A particle in a polyiamond of 38 triangles

·· ·· ·· ·· ·· ▲A ·· ▲B ··
·· ▼C ▲D ▼E ▲F ▼G ▲H ▼I ▲J
·· ▲K ▼L ▲M ▼N ▲O ▼P ▲Q ▼R
▲S ▼T ▲U ▼V ▲W ▼X ▲Y ▼Z ··
▼a ▲b ▼c ▲d ▼e ▲f ▼g ▲h ··
·· ▼i ▲j ▼k ▲l ·· ·· ·· ··

These equilateral triangles of side 1 are joined along their common edges. Bound the lowest eigenvalue λ₁ of the continuum −∇² with hard walls. Which corners limit the accuracy?

Bounds are rounded outwards (lower ones down, upper ones up), and the tabulated levels μ are rounded down. Gaps come from the printed bounds.

The area is 19√3/2, so Faber–Krahn gives λ₁ ≥ 1.104. Along the three lattice directions, chord lengths ℓ are at most (6, 4, 4) in O, W, X, d and e; (5, 4, 4) in F, M, N, U, V and c; (4, 4, 4) in D, E, K, L, T, Y, f and g. Each chord costs at least π²/ℓ², |∇ψ|² is 2/3 of the three squared derivatives' sum, and no triangle, listed or not, has a smaller Σ1/ℓ² than the first, so λ₁ ≥ (2π²/3)(1/36 + 1/16 + 1/16) ≥ 1.005.

Crouzeix–Raviart functions are linear on each triangle and match only at edge midpoints. Their lowest level μ obeys μu = 16u − 4s, where s sums u over the other edges of an edge's two triangles. By Collatz–Wielandt, the largest s/u for any positive u on the 47 inner edges bounds μ from below:

edge | u | s | s/u ≤
AG | 29 | 55 + 51 = 106 | 3.656
BI | 17 | 41 + 20 = 61 | 3.589
CD | 21 | 30 + 46 = 76 | 3.620
DE | 30 | 21 + 46 + 44 = 111 | 3.700
DL | 46 | 21 + 30 + 43 + 76 = 170 | 3.696
EF | 44 | 30 + 55 + 78 = 163 | 3.705
FG | 55 | 29 + 44 + 78 + 51 = 202 | 3.673
FN | 78 | 44 + 55 + 94 + 95 = 288 | 3.693
GH | 51 | 29 + 55 + 41 + 63 = 188 | 3.687
HI | 41 | 17 + 51 + 63 + 20 = 151 | 3.683
HP | 63 | 51 + 41 + 84 + 57 = 233 | 3.699
IJ | 20 | 17 + 41 + 14 = 72 | 3.600
JR | 14 | 20 + 29 = 49 | 3.500
KL | 43 | 46 + 37 + 76 = 159 | 3.698
KT | 37 | 43 + 31 + 62 = 136 | 3.676
LM | 76 | 46 + 43 + 94 + 97 = 280 | 3.685
MN | 94 | 78 + 76 + 97 + 95 = 346 | 3.681
MV | 97 | 76 + 94 + 89 + 99 = 358 | 3.691
NO | 95 | 78 + 94 + 84 + 95 = 351 | 3.695
OP | 84 | 63 + 95 + 95 + 57 = 310 | 3.691
OX | 95 | 95 + 84 + 96 + 76 = 351 | 3.695
PQ | 57 | 63 + 84 + 29 + 35 = 211 | 3.702
QR | 29 | 14 + 57 + 35 = 106 | 3.656
QZ | 35 | 57 + 29 + 43 = 129 | 3.686
ST | 31 | 37 + 15 + 62 = 114 | 3.678
Sa | 15 | 31 + 24 = 55 | 3.667
TU | 62 | 37 + 31 + 89 + 71 = 228 | 3.678
UV | 89 | 97 + 62 + 71 + 99 = 329 | 3.697
Uc | 71 | 62 + 89 + 49 + 63 = 263 | 3.705
VW | 99 | 97 + 89 + 96 + 84 = 366 | 3.697
WX | 96 | 95 + 99 + 84 + 76 = 354 | 3.688
We | 84 | 99 + 96 + 66 + 50 = 311 | 3.703
XY | 76 | 95 + 96 + 43 + 47 = 281 | 3.698
YZ | 43 | 35 + 76 + 47 = 158 | 3.675
Yg | 47 | 76 + 43 + 33 + 22 = 174 | 3.703
ab | 24 | 15 + 49 + 23 = 87 | 3.625
bc | 49 | 71 + 24 + 23 + 63 = 181 | 3.694
bi | 23 | 24 + 49 + 12 = 85 | 3.696
cd | 63 | 71 + 49 + 66 + 46 = 232 | 3.683
de | 66 | 84 + 63 + 46 + 50 = 243 | 3.682
dk | 46 | 63 + 66 + 21 + 19 = 169 | 3.674
ef | 50 | 84 + 66 + 33 = 183 | 3.660
fg | 33 | 47 + 50 + 22 = 119 | 3.607
gh | 22 | 47 + 33 = 80 | 3.637
ij | 12 | 23 + 21 = 44 | 3.667
jk | 21 | 46 + 12 + 19 = 77 | 3.667
kl | 19 | 46 + 21 = 67 | 3.527

So μ ≥ 16 − 4×163/44 = 13/11, from EF. Liu's bound 1/λ₁ ≤ 1/μ + (0.1893h)² allows for what such functions miss on triangles of side h. With h = 1 it gives λ₁ ≥ 1.133. From above, take a continuous piecewise linear ψ with these values on the lattice with h = 1/2, where dots lie on the wall:

                         ·       ·
                       ·   ·   ·   ·
     ·   ·   ·   ·   ·   3   ·   2   ·
       ·   2   5   7   8   7   5   3   ·
         ·   8  12  14  13  11   7   3   ·
       ·   8  14  18  18  15  10   5   ·
     ·   7  14  19  20  18  13   7   ·
   ·   6  12  17  19  18  14   8   ·
 ·   4   9  13  16  15  13   8   ·
   ·   5   9  11  10   8   6   2   ·
     ·   4   6   6   ·   ·   ·   ·   ·
       ·   2   3   2   ·
         ·   ·   ·   ·   ·

With Σψ² = 6726 and Σψψ′ = 18407 over neighbouring pairs, λ₁ ≤ 32(20178 − 18407)/(20178 + 18407) ≤ 1.469. On finer meshes, the same two methods give:

h | edges | μ | lower | upper | gap/upper | time
1/2 | 208 | 1.3318 | 1.316 | 1.458 | 9.7% | 20 ms
1/4 | 872 | 1.3637 | 1.359 | 1.409 | 3.5% | 30 ms
1/8 | 3568 | 1.3757 | 1.374 | 1.393 | 1.4% | 90 ms
1/16 | 14432 | 1.3804 | 1.3801 | 1.3870 | 0.50% | 1.2 s (also bounding λ₂ to λ₅)

The finest mesh also proves λ₂ ≥ ρ = 2.8. For a normalized trial state u of energy Λ < ρ and a field σ with div σ = −Λu, let η² = ∫|σ − ∇u|². Lehmann–Goerisch gives 1/λ₁ ≤ 1/Λ + ρη²/(Λ²(ρ − Λ)).

degree | triangles | η² | lower | upper Λ | gap/upper | time
2 | 152 | 0.012 | 1.368 | 1.3922 | 1.7% | 20 ms
4 | 152 | 0.00295 | 1.3795 | 1.3854 | 0.43% | 40 ms
2 | 252, graded | 0.00172 | 1.3816 | 1.38507 | 0.25% | 30 ms
4 | 352, graded | 1.4×10⁻⁵ | 1.383521 | 1.3835492 | 0.0020% | 90 ms

At a corner of angle θ, ψ grows as r to the power 180°/θ. With degree 4 and no grading, the small triangles that touch singular corners hold these shares of η²:

corner shared by | angle | exponent | share
defkl | 300° | 3/5 | 53.3%
ABGHI | 300° | 3/5 | 27.3%
AEFG | 240° | 3/4 | 6.8%
CDKL | 240° | 3/4 | 6.1%
YZgh | 240° | 3/4 | 6.0%
the other three together | – | – | 0.1%

The rest of the mesh holds 0.4%.